Free energy of the spin-½ XY ferromagnet on the medial trellis lattice at T = 3

The infinite medial trellis lattice has sites A to E in each cell (x,y). The bonds are A–B, A–B(1,0), A–D(1,−1), A–E(0,−1), B–C, B–C(−1,0), C–D, C–E, D–E, D–E(−1,0) and their translates, where a bare letter means cell 0. Each site has Pauli matrices X, Y, Z, and H is the sum of −XᵢXⱼ − YᵢYⱼ over bonds. Bound f = −T ln tr e^(−H/T) per site.

Bounds are rounded outwards (lower ones down, upper ones up). Gaps and their scale Δ come from the printed numbers, and Δ is rounded up.

Cover the lattice with copies of a tile of N sites. The product of their Gibbs states gives Nf ≤ −T ln tr e^(−H_tile/T) + ⟨cut bonds⟩ (Gibbs–Bogoliubov). For a lower bound, put bonds related by H's symmetries in one class, and divide each coupling in the tile by the share of its class that the tiles keep. H is then the mean of that tiling's symmetric images, and as f is concave in H, Nf is at least the scaled tile's free energy.

The tile 1 = A, 2 = B, 3 = C, 4 = D, 5 = E has these levels, with Sᶻ = ΣZᵢ/2.
Sᶻ = ±1/2: −6.548, −4.248, −2, −0.936, 2 − 2√2, 0.951, 2, 2.316, 4.464, 2 + 2√2
Sᶻ = ±3/2: on ↑↑↑↑↓, ↑↑↑↓↑, ↑↑↓↑↑, ↑↓↑↑↑, ↓↑↑↑↑, [0, −2, −2, 0, 0; −2, 0, −2, 0, 0; −2, −2, 0, −2, 0; 0, 0, −2, 0, −2; 0, 0, 0, −2, 0] gives −4.429, −2, 1.078, 2, 3.350
Sᶻ = ±5/2: 0
With them unrounded, the trace is 2e^(2.18) + 2e^(1.48) + 2e^(1.42) + 4e^(2/3) + 2e^(0.31) + … ≈ 57.23, and the cut bonds average zero, so f ≤ −2.4282. Scaling 1–2, 2–3, 3–4, 3–5, 4–5 by 2 makes the trace 2e^(4.366) + 2e^(2.95) + 2e^(2.83) + 4e^(4/3) + 2e^(0.62) + … ≈ 257.94, so f ≥ −3.3317.

These are the bounds from the most compact tiles found, with times that leave out that search.
N | bonds kept | f ≥ | f ≤ | time
5 | 5 of 10 | −3.3317 | −2.4282 | 0.03 s
10 | 14 of 20 | −3.0276 | −2.5643 | 0.2 s

Now order the sites by y, then x, then letter. Give each a shield, a few earlier sites, and let h be its bonds to earlier sites. By strong subadditivity, f is at least the mean over sites of ⟨h⟩ − T[S(site and shield) − S(shield)]. Each term alone is at least −T ln λmax(R), where R is e^(−h/T) traced over the site.
A has the earlier neighbours D(1,−1), E(0,−1), and R has eigenvalues 2.000, 2.478 (×2), 2.957. Its shield then grows by A(−1,0), C(−1,0), D(2,−1).
B has the earlier neighbours A, C(−1,0), A(−1,0), and R has eigenvalues 2.231 (×4), 2.744 (×2), 3.773 (×2). Its shield then grows by E(−1,0), D(2,−1).
C has the earlier neighbour B, and R = 2.231. Its shield then grows by E(−1,0), A, D(2,−1), E(1,−1).
D has the earlier neighbours C, E(−1,0), and R has eigenvalues 2.000, 2.478 (×2), 2.957. Its shield then grows by D(−1,0), E(−2,0), A.
E has the earlier neighbours D, C, and R has eigenvalues 2.000, 2.478 (×2), 2.957. Its shield then grows by A, E(−1,0), D(2,−1).
So −(3/5) ln(2.957 × 3.773 × 2.231 × 2.957 × 2.957) gives f ≥ −3.23. The Markov entropy decomposition instead minimizes that mean over density matrices that agree wherever their images under H's symmetries overlap, with shields grown to k sites. Its gap to the best tiling's f ≤ −2.5643 is given relative to Δ = 0.717, the most that the best lower bound lets f lie below −T ln 2.
k | unknown averages | f ≥ | gap/Δ | time
1 | 25 | −2.9666 | 56% | 0.4 s
2 | 27 | −2.9234 | 50% | 0.4 s
3 | 76 | −2.8603 | 41% | 0.6 s
4 | 304 | −2.8111 | 34% | 0.9 s
5 | 1260 | −2.7959 | 32% | 6 s

These are some uncertified averages in the density matrices that attain those bounds, with a dash where none of them holds the sites.
average | k = 1 | k = 2 | k = 5
⟨XX⟩ on A, B | 0.432 | 0.433 | 0.341
⟨XX⟩ on A, D(1,−1) | 0.414 | 0.389 | 0.380
⟨XX⟩ on D, E | 0.419 | 0.395 | 0.359
⟨XX⟩ on A, C(−1,0) | 0.561 | 0.562 | 0.168
⟨XX⟩ on A, A(−1,0) | 0.561 | 0.562 | 0.167
⟨XX⟩ on C(−1,0), A(−1,0) | 0.561 | 0.562 | 0.196
⟨XX⟩ on C, E(−1,0) | 0.581 | 0.292 | 0.204
⟨XX⟩ on B, E(−1,0) | – | 0.468 | 0.197

With translations as the only lattice symmetry, k = 3 gives −2.8718. For comparison, the high-temperature series −T ln 2 − 2T⁻¹ − (4/5)T⁻² + (29/15)T⁻³ is no bound. It is set beside the bounds on f here.
T | k = 3 ≥ | tiles ≤ | series
12 | −8.503 | −8.437 | −8.489
6 | −4.540 | −4.403 | −4.505
3 | −2.861 | −2.564 | −2.763
3/2 | −2.432 | −1.897 | −2.156
3/4 | −2.432 | −1.734 | −0.026